Lattice gas on the triangular bilayer, with V₁, V₁′ and W

The infinite triangular bilayer consists of the integer points (x, y, z) with z = 0 or 1, with metric R² = x² + xy + y² + z². Each site has an occupation n = 0 or 1, and H = Σ V nᵢnⱼ + Σ W nᵢnⱼnₖ, counting each pair once, with couplings labelled by symmetry class. W acts on every image of the equilateral triangle (0,0,0), (1,0,0), (0,1,0) (2 per site).

class | R² | example | pairs per site
1 | 1 | (0,0,0) to (1,0,0), Δz = 0 | 3
1′ | 1 | (0,0,0) to (0,0,1), Δz = ±1 | 1/2

Bound the least energy per site E₀ at each density θ from 0 to 1, for (V₁, V₁′, W) = (20, 13, 4), (20, −21, −4), (4, 1, −2) and (−3, 1, 1).

With spatial averages θ = ⟨n⟩, P = ⟨nᵢnⱼ⟩ and T = ⟨nᵢnⱼnₖ⟩, the energy per site is E = 3V₁P₁ + (1/2)V₁′P₁′ + 2WT. An inequality that holds in every state of a small cluster can be averaged over all the cluster's symmetry images. That makes it a linear constraint on these moments in any configuration, periodic or not. Below, a, b, c, … are the values on a cluster's sites, in order, and brackets give the classes of their pairs. Coexisting domains of two structures attain the chord between their points (θ, E). Kanamori's method proves a chord to be E₀ by writing E minus the chord as a sum of nonnegative terms.

For (20, 13, 4), E = 60P₁ + (13/2)P₁′ + 8T. A search of periodic cells suggests these structures, with moments (θ, P₁, P₁′, T):
I: the empty lattice; (0, 0, 0, 0); E = 0
II: particles only where x − y + z ≡ 0 mod 3 (6-site cell); (1/3, 0, 0, 0); E = 0
III: particles only where y + z ≡ 0 mod 2 (4-site cell); (1/2, 1/6, 0, 0); E = 10
IV: vacancies only where x − y − z ≡ 0 mod 3 (6-site cell); (2/3, 1/3, 1/3, 0); E = 133/6
V: the full lattice; (1, 1, 1, 1); E = 149/2

Chord I–II is exact, as E = 60P₁ + (13/2)P₁′ + 8T ≥ 0.
On the equilateral triangle a (0,0,0), b (1,0,0), c (0,1,0) [all pairs in class 1], the integer N = a+b+c has ⟨N⟩ = 3θ and ⟨N²⟩ = 3θ + 6P₁, so (N−1)(N−2) ≥ 0 gives L₁ = 1 − 3θ + 3P₁ ≥ 0.
Chord II–III is exact, as E − (60θ − 20) = 20L₁ + (13/2)P₁′ + 8T ≥ 0.
On (0,0,0), (0,0,1) [in class 1′], L₂ = ⟨(1−a)(1−b)⟩ = 1 − 2θ + P₁′ ≥ 0.
Chord III–IV is exact, as E − (73θ − 53/2) = 20L₁ + (13/2)L₂ + 8T ≥ 0.
On (0,0,0), (1,0,0) [in class 1], L₃ = ⟨(1−a)(1−b)⟩ = 1 − 2θ + P₁ ≥ 0.
On the equilateral triangle a (0,0,0), b (1,0,0), c (0,1,0) [all pairs in class 1; abc in T], ⟨a(1−b)(1−c) + b(1−a)(1−c) + c(1−a)(1−b)⟩ = 3θ − 6P₁ + 3T, so L₄ = θ − 2P₁ + T ≥ 0.
Chord IV–V is exact, as E − (157θ − 165/2) = (13/2)L₂ + 76L₃ + 8L₄ ≥ 0.

So at chemical potential μ the ground state has θ = 1/3 for 0 < μ < 60, θ = 1/2 for 60 < μ < 73 and θ = 2/3 for 73 < μ < 157. A linear program at fixed θ also bounds E₀, starting from the range that the one-site moment leaves each term alone (Fréchet's inequalities). The table gives its bound at the θ of II, III and IV as larger clusters are admitted, and the worst gap there, relative to the 527/54 by which IV beats a random arrangement with the same θ, which has E = 862/27.

θ | 1/3 | 1/2 | 2/3 | gap
each term alone (Fréchet) | 0 | 0 | 133/6 | 102%
plus L on ≤ 3 sites | 0 | 10 | 133/6 | 0

For (20, −21, −4), E = 60P₁ − (21/2)P₁′ − 8T. The candidates are:
I: θ = 0, E = 0
VI: particles only where x − y ≡ 0 mod 3 (6-site cell); (1/3, 0, 1/3, 0); E = −7/2
VII: vacancies only where x − y ≡ 0 mod 3 (6-site cell); (2/3, 1/3, 2/3, 0); E = 13
V: θ = 1, E = 83/2

On the sites of L₂, L₅ = ⟨b(1−a)⟩ = θ − P₁′ ≥ 0.
On the sites of L₄, ⟨ab(1−c) + ac(1−b) + bc(1−a)⟩ = 3P₁ − 3T, so L₆ = P₁ − T ≥ 0.
Chord I–VI is exact, as E + (21/2)θ = (21/2)L₅ + 8L₆ + 52P₁ ≥ 0.
On the sites of L₄, L₇ = ⟨(1−a)(1−b)(1−c)⟩ = 1 − 3θ + 3P₁ − T ≥ 0.
Chord VI–VII is exact, as E − ((99/2)θ − 20) = 12L₁ + (21/2)L₅ + 8L₇ ≥ 0.
Chord VII–V is exact, as E − ((171/2)θ − 44) = 36L₃ + (21/2)L₅ + 8L₇ ≥ 0.
So θ = 1/3 for −21/2 < μ < 99/2 and θ = 2/3 for 99/2 < μ < 171/2.

For (4, 1, −2), E = 12P₁ + (1/2)P₁′ − 4T. The candidates are:
I: θ = 0, E = 0
II: θ = 1/3, E = 0
III: θ = 1/2, E = 2
V: θ = 1, E = 17/2

Chord I–II is exact, as E = 4L₆ + 8P₁ + (1/2)P₁′ ≥ 0.
Chord II–III is exact, as E − (12θ − 4) = 4L₇ + (1/2)P₁′ ≥ 0.
Chord III–V is exact, as E − (13θ − 9/2) = (1/2)L₂ + 4L₇ ≥ 0.
So θ = 1/3 for 0 < μ < 12 and θ = 1/2 for 12 < μ < 13.

For (−3, 1, 1), E = −9P₁ + (1/2)P₁′ + 2T. The candidates are:
I: θ = 0, E = 0
VIII: particles only where z ≡ 0 mod 2 (2-site cell); (1/2, 1/2, 0, 1/2); E = −7/2
V: θ = 1, E = −13/2

Chord I–VIII is exact, as E + 7θ = 7L₄ + 5L₆ + (1/2)P₁′ ≥ 0.
Chord VIII–V is exact, as E − (−6θ − 1/2) = (1/2)L₂ + 7L₄ + 5L₆ ≥ 0.
So θ = 1/2 for −7 < μ < −6. At θ = 1/2 the linear program's bound, with Fréchet's inequalities always kept, drops from −7/2 to −9/2 without L₄. No other single L matters there.

The searches whose results were kept took 0.6 s.